The mixture A₄BC in a three-dimensional trap, with Gaussian forces

Four bosons A of mass 1, one particle B of mass 2 and one particle C of mass 4 move in ℝ³, each with p²/2m + ½mx² (ħ = ω = 1). A pair at distance r has V = −2 exp(−r²/2.25) for AA, V = −8 exp(−r²/2.25) for AB, V = −2 exp(−r²/2.25) for AC and V = −4 exp(−r²/2.25) for BC. E is the ground-state energy.

Bounds, including those on the pairs' levels, are rounded outwards (lower ones down, upper ones up). The gap and percentages come from the printed numbers.

The total mass is 4 + 2 + 4 = 10. Post's identity makes H − 3/2 a sum of pair terms ½wp² + ½kr² + V, with k = mm′/10 and w = (m + m′)²/(10mm′). Bazley's projection certifies their levels.
pair | number | k | w | √(wk) | first order | level ≥
AA | 6 | 1/10 | 2/5 | 0.2000 | 0.3000 − 0.7704 | −0.8618
AB | 4 | 1/5 | 9/20 | 0.3000 | 0.4500 − 3.7181 | −5.4652
AC | 4 | 2/5 | 5/8 | 0.5000 | 0.7500 − 1.0309 | −0.4562
BC | 1 | 4/5 | 9/20 | 0.6000 | 0.9000 − 2.5981 | −2.0512
So E ≥ 1.5 − 6 × 0.8618 − 4 × 5.4652 − 4 × 0.4562 − 2.0512 = −29.4076.

The internal kinetic energy of A₄ can be reshared, since any normalized mix of pᵢ − P/N, pⱼ − P′/N′ and two species' relative momentum is conjugate to r, with P and P′ their total momenta. A share s from N bosons of total mass M gives like pairs w = 4s/M, and n unlike pairs √w = Σ√(s(N − 1)²/Mn) + √((M + M′)²/10MM′n). A gives 0.4 (was 2/5) to AA, 0.46 (was 1/5) to AB and 0.14 (was 2/5) to AC (0.35 s to optimize).
pair | w, rounded down | √(wk) | first order | level ≥
AA | 0.4 × 1 ≥ 0.40000 | 0.2000 | 0.3000 − 0.7704 | −0.8618
AB | [√(0.46 × 9/16) + √(9/80)]² ≥ 0.71247 | 0.37748 | 0.5662 − 3.2083 | −4.8724
AC | [√(0.14 × 9/16) + √(1/10)]² ≥ 0.35623 | 0.37748 | 0.5662 − 1.1827 | −0.7978
BC | 9/20 ≥ 0.45000 | 0.6000 | 0.9000 − 2.5981 | −2.0512
Now E ≥ 1.5 − 6 × 0.8618 − 4 × 4.8724 − 4 × 0.7978 − 2.0512 = −28.4028.

From above take exp(−½Σar²), with a = 0.35 for AA, 1.1 for AB, 0.78 for AC and 1.6 for BC. A pair has ⟨r²⟩ = (3/2)R and ⟨exp(−r²/2.25)⟩ = (1 + R/2.25)^(−3/2), where R is its resistance in a network of conductances a. Modes within A have stiffness 4 × 0.35 + 1 × 1.1 + 1 × 0.78 = 3.28. Energies are rounded up.
pair | R | (3/4)a(1/m + 1/m′) | (3/4)kR | ⟨V⟩ | all such pairs
AA | 2/3.28 ≈ 0.6098 | 0.5250 | 0.0458 | −1.3957 | −4.9494
AB | (3/4)/3.28 + 1/5.458 ≈ 0.4119 | 1.2375 | 0.0618 | −6.2169 | −19.6704
AC | (3/4)/3.28 + 1/4.2933 ≈ 0.46158 | 0.7313 | 0.1385 | −1.5117 | −2.5676
BC | 1/3.426 ≈ 0.2919 | 0.9000 | 0.1752 | −3.3311 | −2.2559
With the centre of mass, E ≤ −27.9433.

So −28.4028 ≤ E ≤ −27.9433. The gap 0.4595 is 1.1% of the trial state's Σ|⟨V⟩| = 42.6, and resharing closed 69% of Post's. Gaussians of the unrounded widths overshoot the reshared levels by totals of 0.0234 for AA, 0.0585 for AB, 0.0137 for AC and 0.0514 for BC, leaving 0.3125 for the trial state's extra kinetic energy and rounding. Without the trap this state has internal energy −30.694 or less, so some of the atoms bind by themselves.

Changing only AB gives:
V for AB | A's share to AB | Post | reshared | upper
8 exp(−r²/2.25) | 0.029 | −1.888 | −1.153 | 6.236
−4 exp(−r²/2.25) | 0.31 | −16.472 | −16.062 | −15.871
−16 exp(−r²/2.25) | 0.63 | −57.013 | −54.552 | −53.595